Quantum bond vibrations in an acyclic C₁₄H₁₆ skeleton

In a Su–Schrieffer–Heeger model without Coulomb terms, 14 π electrons in all, each of spin ½, move on 14 carbon atoms, bonded along 1–2–3–4–5–6–7–8, 3–14, 4–12–13, 5–10–11, 6–9. The one-electron matrix h has −t on each of the 13 bonds, and each t is the coordinate of its own untruncated oscillator, with the potential (t − 1)²/κ and the quantum ω. In units of an unstrained bond's hopping, κ = 0.6 and ω = 0.2. Enclose the ground energy E, counted from the free oscillators' zero-point energy.

Bounds are rounded outwards (lower ones down, upper ones up), and both terms of a bond's energy are rounded so as to lower it. The tables' gaps come from the printed numbers.

At t = 1, det(x + h) = (x⁷ + x⁶ − 6x⁵ − 4x⁴ + 9x³ + 4x² − 3x − 1)(x⁷ − x⁶ − 6x⁵ + 4x⁴ + 9x³ − 4x² − 3x + 1). The occupied Hückel levels are −2.295, −1.823, −1.380, −1.207, −0.720, −0.665, −0.300, which before rounding give −16.778. A Lewis structure that doubles 1–2, 3–14, 4–5, 6–9, 7–8, 10–11, 12–13, at t = 1.6, gives E ≤ −7·2.6 = −18.2.

At any geometry the electrons' energy is at least −tr|X|, with X = h − μ, and tr|X| ≤ tr(A + XA⁻¹X)/2 for every matrix A > 0. That is quadratic in the t's, so H lies above a set of softened harmonic oscillators. For μ = 0 and a diagonal A, each atom adds −A/2. A bond gains −ct², with c the mean of 1/A on its two atoms, and its ground energy is −c/(1 − κc) + (ω/2)(√(1 − κc) − 1).
A = 2, as in McClelland's bound, gives E ≥ −14·1 − 13(0.7143 + 0.0164) = −23.4991. Better, take A = 1.5 on the six atoms with one bond, 2.1 on the four atoms with two bonds and 2.4 on the four atoms with three bonds:
four bonds of type 1–2: c = 4/7, 1 − κc = 23/35, energy −0.8696 − 0.019
two bonds of type 1–3: c = 13/24, 1 − κc = 27/40, energy −0.8025 − 0.0179
four bonds of type 2–3: c = 25/56, 1 − κc = 41/56, energy −0.6098 − 0.0145
three bonds of type 3–3: c = 5/12, 1 − κc = 3/4, energy −0.5556 − 0.0134
So E ≥ −(6·1.5 + 4·2.1 + 4·2.4)/2 − 4·0.8886 − 2·0.8204 − 4·0.6243 − 3·0.569 = −22.8994.

From above, relaxing the bonds to t = 1 + κp, with p the bond order, moves the levels to −3.03, −2.45, −1.99, −1.77, −1.19, −1.11, −0.56, at an elastic cost of 3.756. From the unrounded levels, that determinant gives E ≤ −20.460, and mixing in states with one phonon and one electron–hole pair gives E ≤ −20.516 (20 ms). The unrounded levels' HOMO–LUMO gap goes from 0.600 to 1.122. The tables give upper minus lower bound relative to the upper bound's gain over Hückel, here 3.738. The choice A = |X|, with μ at the Fermi level, makes the inequality exact at one geometry. At the relaxed one its diagonal is 1.47, 1.88, 2.16, 1.98, 1.98, 2.16, 1.88, 1.47, 1.31, 1.90, 1.42, 1.90, 1.42, 1.31. The first two rows are worked above, and each later bound is a separate certificate with a full matrix A.
A | E ≥ | gap
a number | −23.4991 | 80%
by number of bonds | −22.8994 | 64%
|X| with every t ≈ 1.39 | −21.427 | 24%
|X| at the relaxed geometry | −20.785 | 7.2%
optimized (10 ms) | −20.778 | 7.0%

At the relaxed geometry the comparison potential touches the true one and is convex, so for classical nuclei that geometry is the global minimum (to 10⁻⁶ in energy). The optimized A leaves frequencies of 0.65, 0.67, 0.67, 0.68, 0.73, 0.75, 0.75, 0.80, 0.81, 0.83, 0.84, 0.86, 0.86 times ω. Against the determinant it loses 0.318, 2.2% of that in the potential's minimum and 97.8% in zero-point energy, while the phonon admixture gains 0.056. Uncertified:
bonds | Hückel p | relaxed t | mean t in the lower bound
1–2, 7–8 | 0.91 | 1.56 | 1.56
2–3, 6–7 | 0.41 | 1.20 | 1.21
3–4, 5–6 | 0.41 | 1.22 | 1.22
3–14, 6–9 | 0.80 | 1.52 | 1.50
4–5 | 0.65 | 1.44 | 1.41
4–12, 5–10 | 0.46 | 1.23 | 1.24
10–11, 12–13 | 0.88 | 1.55 | 1.54

one change | range of relaxed t | E ≥, relaxed A | E ≥, optimized A | E ≤ | gap
ω = 0.03 | as above | −20.509 | −20.509 | −20.469 | 1.1%
ω = 0.3 | as above | −20.948 | −20.931 | −20.541 | 10%
ω = 0.5 | as above | −21.272 | −21.230 | −20.587 | 17%
ω = 1 | as above | −22.084 | −21.937 | −20.679 | 32%
κ = 0.1 | 1.04 to 1.09 | −17.450 | −17.450 | −17.393 | 9.3%
κ = 0.2 | 1.08 to 1.18 | −18.120 | −18.118 | −18.011 | 8.7%
κ = 0.3 | 1.11 to 1.28 | −18.788 | −18.784 | −18.633 | 8.1%
κ = 1.2 | 1.35 to 2.15 | −24.783 | −24.772 | −24.360 | 5.4%
κ = 1.5 | 1.40 to 2.44 | −26.792 | −26.781 | −26.317 | 4.9%